Laser alignment of 1,3-dimethylenecyclobutane at 3 GW/cm²

Treat 1,3-dimethylenecyclobutane (SMILES C=C1CC(=C)C1) as a rigid rotor with polarizabilities 15.32, 9.97 and 7.52 Å³ along its principal axes of inertia a, b and c (B3LYP/def2-SVPD), in a linearly polarized, nonresonant laser. With no angular momentum about the polarization, a state is a function of the polarization's direction n = (x, y, z) in that frame. In GHz, with L = −i n×∇ on the unit sphere, rounded rotational constants, a coupling of 0.3163 per Å³·GW/cm² and an isotropic shift dropped,

H = 10.5 L_x² + 2.49 L_y² + 2.07 L_z² − 7.4x² − 2.32y².

Ignoring nuclear spin, bound the ground level E, the distance δ to the lowest level that is odd under n → −n, and the alignment ⟨x²⟩. All claims are about this model, not about experiment.

Bounds, including derived ones, are rounded outwards (lower ones down, upper ones up). Percentages come from the printed numbers.

Write X = x², Y = y² and Z = z², so that X + Y + Z = 1. Since ‖(iL_x − w·yz)ψ‖² ≥ 0, L_x² ≥ w(Z − Y) − w²YZ for any real w, and cyclically for the other axes. The choices w = (−0.0703, 0.948, −0.881) give

10.5 L_x² ≥ −0.73815(Z − Y) − 0.051891945YZ,
2.49 L_y² ≥ 2.36052(X − Z) − 2.23777296ZX,
2.07 L_z² ≥ −1.82367(Y − X) − 1.60665327XY,

so H ≥ U ≈ −3.2158X − 3.4055Y − 3.0987Z − 0.0519YZ − 2.2378ZX − 1.6067XY. A quadratic on a triangle is lowest at a corner, or at a stationary point of an edge or of the inside. The corners give −3.2158, −3.4055 and −3.0987, and the stationary points −3.7182 at (0.526, 0, 0.474) and −3.7179 at (0.441, 0.559, 0). Hence E ≥ −3.719, where the potential alone gives −7.4.

The table shows what each square is worth, with the other w's optimized again. If the w's add to zero, U is the local energy of the exponential of a quadratic form, as in Barta's method. Slack is the distance to the best upper bound below, −3.51629971, relative to the zero-point energy 3.88.

choice | bound | slack
all three free | −3.719 | 5.2%
sum zero: (−0.0697, 0.95, −0.8803) | −3.719 | 5.2%
without 10.5 L_x² | −3.778 | 6.7%
without 2.49 L_y² | −4.378 | 22%
without 2.07 L_z² | −4.243 | 19%

Here the third free parameter gains almost nothing over Barta's form.

From above, a constant has energy −9.72/3, so E ≤ −3.240, too high by 7.1% of the zero-point energy. To converge, keep the spherical harmonics of one parity up to degree J (Ritz's upper bound), and among the rest replace the potential by −7.4. That lowers H and leaves only degree J + 2 coupled, while higher degrees lie above 2.07(J + 4)(J + 5) − 7.4.

J (even, odd) | E | odd level | δ | time
0, 1 | [−3.60, −3.24] | [−0.48, −0.34] | [2.76, 3.26] | 10 ms
2, 3 | [−3.5164, −3.5150] | [−0.45907, −0.45886] | [3.0559, 3.0576] | 10 ms
4, 5 | [−3.51630046, −3.51629971] | [−0.459055543, −0.459055481] | [3.05724, 3.05725] | 10 ms

This passes the three squares at J = 0. Without the laser δ would be 4.56, so it is now 0.67 of that. E is concave in the coefficient 7.4 of −x², with slope −⟨x²⟩. It is at least −3.486753 at 7.33 and −3.545924 at 7.47, and at most −3.516299 midway. So (−3.486753 + 3.516299)/0.07 ≤ ⟨x²⟩ ≤ (−3.516299 + 3.545924)/0.07, and the a axis of 1,3-dimethylenecyclobutane has 0.4220 ≤ ⟨x²⟩ ≤ 0.4233. The last Ritz state has means (0.423, 0.293, 0.284) for (X, Y, Z), uncertified.

Gaps and ratios use the printed bounds unless stated. Intermediate decimals and uncertified values are each rounded from full precision.